Ternary alloy on the square-octagon lattice: how to share the energy among clusters

The infinite square-octagon lattice consists of the integer points (x, y) with exactly one coordinate divisible by 3, with metric R² = x² + y². Each site holds an atom X, Y or Z. An X or Y has the energy −μ, and a pair of them has V, labelled by its symmetry class and species. Z has no energy.

class | R² | example | pairs per site
1 | 1 | (1,0) to (2,0) | 1/2
2 | 2 | (1,0) to (0,1) | 1

Bound the ground-state energy per site, E₀, for (V₁_XX, V₁_YY, V₁_XY, V₂_XX, V₂_YY, V₂_XY, μ_X, μ_Y) = (4, −3, 1, −1, 2, 1, 2, 2), (4, −4, −1, −1, 3, 2, 2, 1) and (6, 1, 2, −1, 3, 3, 2, 4).

With θ and P the fractions of sites and of ordered pairs that hold those species, the energy per site is E = (1/2)V₁_XX P₁_XX + (1/2)V₁_YY P₁_YY + V₁_XY P₁_XY + V₂_XX P₂_XX + V₂_YY P₂_YY + 2V₂_XY P₂_XY − μ_X θ_X − μ_Y θ_Y. If a cluster's energy ε averages to E over its symmetry images, then E₀ ≥ min ε. Equal shares divide each coefficient by the number of such terms in the cluster. Optimized shares, from a linear program, move weight between terms that are congruent under the lattice's symmetries. Consistent marginals also allow differences of congruent products that are not in H, which average to zero too. Every bound is checked exactly on all states. The clusters need not be nested, and a site's letter also stands for its value.

sites | cluster | terms in θ_X, θ_Y, P₁_XX, P₁_YY, P₁_XY, P₂_XX, P₂_YY, P₂_XY | states up to symmetry
4 | a (1,0), b (2,0), c (0,1), d (0,2) | 4, 4, 2, 2, 4, 1, 1, 2 | 45
5 | a (0,−1), b (−1,0), c (1,0), d (2,0), e (0,1) | 5, 5, 1, 1, 2, 4, 4, 8 | 162
8 | a (1,0), b (2,0), c (0,1), d (3,1), e (0,2), f (3,2), g (1,3), k (2,3) | 8, 8, 4, 4, 8, 4, 4, 8 | 873

For (4, −3, 1, −1, 2, 1, 2, 2), take species X at (0,−1), (−1,0), (1,0), (0,1); species Z at (2,0), (4,0), (0,2), (0,4); otherwise species Y, with periods (6,0), (0,6) (16-site cell). Its moments (θ_X, θ_Y, P₁_XX, P₁_YY, P₁_XY, P₂_XX, P₂_YY, P₂_XY) are (1/4, 1/2, 0, 1/2, 0, 1/4, 1/4, 0), so E₀ ≤ −2. The table gives a lowest state of each cluster under equal shares, and its lower bounds. Gaps, in brackets, are relative to the ordering energy (a uniformly random configuration’s energy minus this one’s), −5/6 + 2 = 7/6. Consistent marginals gain nothing over optimized shares on these clusters. An entry “same” repeats the bound to its left.

sites | lowest state | equal | optimized
4 | XYXY | −5/2 (43%) | −13/6 (14%)
5 | XXYYX | −7/2 (129%) | −13/6 (14%)
8 | ZXYXYZYY | −2 | same

So E₀ = −2. On 4 sites equal shares pick XYXY, which, averaged over the cluster's symmetries, gives ⟨aʸbˣ⟩ = 0 but ⟨aˣbʸ⟩ = 1 (aˣ is 1 if a holds X, and otherwise 0), although these are congruent.

For (4, −4, −1, −1, 3, 2, 2, 1), take species Y where 3x + y ≡ 1, 5 mod 6; species Z for 3; otherwise species X (8-site cell). Its moments are (1/2, 1/4, 0, 0, 1/4, 1/2, 0, 0), so E₀ ≤ −2. Gaps, in brackets, are relative to the ordering energy, −4/9 + 2 = 14/9. Consistent marginals gain nothing over optimized shares on these clusters.

sites | lowest state | equal | optimized
4 | XYXY | −3 (64%) | −2
5 | XXXYX | −33/10 (84%) | −2
8 | ZXYXXZXY | −2 | same

So E₀ = −2.

For (6, 1, 2, −1, 3, 3, 2, 4), take species X at (0,−1), (−1,0), (1,0), (0,1); species Y at (3,−1), (3,1), (3,2), (−1,3), (1,3), (3,4); otherwise species Z, with periods (6,0), (0,6) (16-site cell). Its moments are (1/4, 3/8, 0, 1/4, 0, 1/4, 0, 0), so E₀ ≤ −17/8. Gaps, in brackets, are relative to the ordering energy, −1/2 + 17/8 = 13/8. Consistent marginals gain nothing over optimized shares on these clusters.

sites | lowest state | equal | optimized
4 | XYXY | −3 (54%) | −13/6 (2.6%)
5 | XXXZX | −13/5 (29%) | −13/6 (2.6%)
8 | ZXYXZZYY | −17/8 | same

So E₀ = −17/8. On 4 sites equal shares pick XYXY, which gives ⟨aʸ⟩ = 0 but ⟨bʸ⟩ = 1.

The linear programs for the two largest clusters took 0.07 s on 5 sites and 0.2 s on 8 sites.